Pairing of 7 active electrons in shells of a circular disc: quasi-spin bounds

Above 15 frozen levels, the model keeps five levels at ε = 0, 0.4, 1.4, 1.7, 3.4 (in model units), with room for 2, 1, 2, 2, 2 time-reversed pairs. Of the 7 electrons, one in level 1 stays unpaired (seniority 1), and its fixed energy 0 is left out. With p_j pairs in level j, and S₊ = Σ S_j₊ creating a pair in any state,
H = 0.8 p₂ + 2.8 p₃ + 3.4 p₄ + 6.8 p₅ − G S₊S₋, G = 0.2.
Bound the lowest energy E in this sector.

Bounds are rounded outwards (lower ones down, upper ones up), and the terms that go into them to the safe side. Gaps come from the printed numbers, unless stated otherwise.

Blocking leaves Ω = 1, 1, 2, 2, 2 places for 3 pairs. The levels are quasi-spins 1/2, 1/2, 1, 1, 1, with S_j₊S_j₋ = p_j(Ω_j − p_j + 1). The Fermi sea p = (1, 1, 1, 0, 0) gives E ≤ 3.6 − 0.2·(1·1 + 1·1 + 1·2) = 2.8. The total quasi-spin is ≤ 4, so its Casimir gives S₊S₋ ≤ 3·6 = 18 and E ≥ 3.6 − 0.2·18 = 0. The state φ that attains 18 fills each level to 3/8, and has energy (3/8)·26.8 − 3.6 ≤ 6.450.

Schur complement. The state φ draws 3 of 8 places without replacement, so its energy variance is (3·5/7)·[131.92/8 − (26.8/8)²] ≤ 11.2875. Orthogonal to φ the quasi-spin is ≤ 3, so S₊S₋ ≤ 2·5 and H ≥ 3.6 − 0.2·10 = 1.6. The lower root of (6.45 − E)(1.6 − E) = 11.2875 gives E ≥ −0.119.

Cauchy–Schwarz. With weights w = 0.236, 0.236, 0.265, 0.19, 0.073 of sum 1, S₊S₋ ≤ Σ S_j₊S_j₋/w_j, so H ≥ Σ f_j(p_j) with convex f_j:
f₁ = −(0.2/0.236) p(2 − p), increments −0.847
f₂ = 0.8 p − (0.2/0.236) p(2 − p), increments −0.047
f₃ = 2.8 p − (0.2/0.265) p(3 − p), increments 1.291, 2.800
f₄ = 3.4 p − (0.2/0.19) p(3 − p), increments 1.295, 3.400
f₅ = 6.8 p − (0.2/0.073) p(3 − p), increments 1.321, 6.800
The 3 smallest increments end at 1.291 (next: 1.295) and give p = (1, 1, 1, 0, 0), so E ≥ −0.8475 − 0.0475 + 1.2905 + 0 + 0 ≥ 0.395.

Pair vibrations (RPA). Close the lowest two levels, with two pairs and energy 0.8. Let b = S_j₋/√Ω_j above and S_j₊/√Ω_j below. Then b†b is at most the number of excitations and [b, b†] ≤ 1, so Bogoliubov's sum of squares for true bosons, if stable, still bounds H from below. Give the bosons the coupling 0.18, and bound the other 0.02 of G by the Casimir. The modes solve
1/z + 1/(z − 0.8) + 2/(2.8 − z) + 2/(3.4 − z) + 2/(6.8 − z) = 1/0.18.
At z = 1.96 the left side is at most 0.51021 + 0.86207 + 2.38096 + 1.38889 + 0.41323 < 1/0.18, so this chemical potential is stable, and the roots below that are ≤ 0.1823 and 1.2616. Their shifts from the closed levels give the zero-point energy, and the extra pair counts at the chemical potential, so E ≥ 0.8 + 1.96 − (0.1823 − 0) − (1.2616 − 0.8) − 0.02·18 ≥ 1.756.

Barta. No off-diagonal element of H is positive, so E is at least the least local energy Hψ/ψ of any ψ > 0. With the amplitude Π x_j^p_j on each placement of the 3 pairs, Hψ/ψ = Σ 2ε_j p_j − G[3 + (Σ p_j/x_j)(Σ (Ω_j − p_j) x_j)]. For x = 1, 0.932, 0.324, 0.189, 0.102, the five lowest of the 22 fillings p and the highest are
(0, 0, 0, 2, 1): 13.6 − 0.2·(3 + 20.386·2.682) ≥ 2.064
(1, 1, 1, 0, 0): 3.6 − 0.2·(3 + 5.1594·0.906) ≥ 2.065
(1, 1, 0, 1, 0): 4.2 − 0.2·(3 + 7.364·1.041) ≥ 2.066
(1, 0, 0, 2, 0): 6.8 − 0.2·(3 + 11.5821·1.784) ≥ 2.067
(0, 0, 1, 2, 0): 9.6 − 0.2·(3 + 13.6685·2.46) ≥ 2.275
(0, 1, 0, 0, 2): 14.4 − 0.2·(3 + 20.6809·2.026) ≥ 5.420
So E ≥ 2.064.

The projected BCS state (S₁₊ + 0.76 S₂₊ + 0.2 S₃₊ + 0.12 S₄₊ + 0.037 S₅₊)³|blocked⟩/3! has a squared norm of about 0.0715, the t³ coefficient of (1 + t) (1 + 0.5776 t) (1 + 0.04 t)² (1 + 0.0144 t)² (1 + 0.001369 t)². It has ⟨p⟩ ≈ 0.963, 0.937, 0.775, 0.296, 0.0290 and, from unrounded values, Σ 2ε_j⟨p_j⟩ ≤ 4.12156 and ⟨S₊S₋⟩ ≥ 9.17366, so E ≤ 4.12156 − 0.2·9.17366 ≤ 2.2869. Barta's least and greatest local energies Hψ/ψ for a converged ψ > 0 (22 components, 20 ms) give 2.2756 ≤ E ≤ 2.2757, with ⟨p⟩ ≈ 0.962, 0.936, 0.787, 0.286, 0.0284. That upper bound is a gain of 0.5243 on the sea, of which this projected state misses 2.1%.

The column G = 0.2 gives the gap from each lower bound above to 2.2757, as a share of that gain. The other two use their own gains, and retuned, unrounded bounds.
method | G = 0.05 | G = 0.2 | G = 0.8 | time
Casimir | 2176% | 434% | 76% | <1 ms
Schur | 5739% | 457% | 28% | <1 ms
Cauchy–Schwarz | 1444% | 359% | 85% | 50 ms
bosons | 20% | 99% | 48% | 80 ms
Barta | 124% | 40% | 4.6% | 70 ms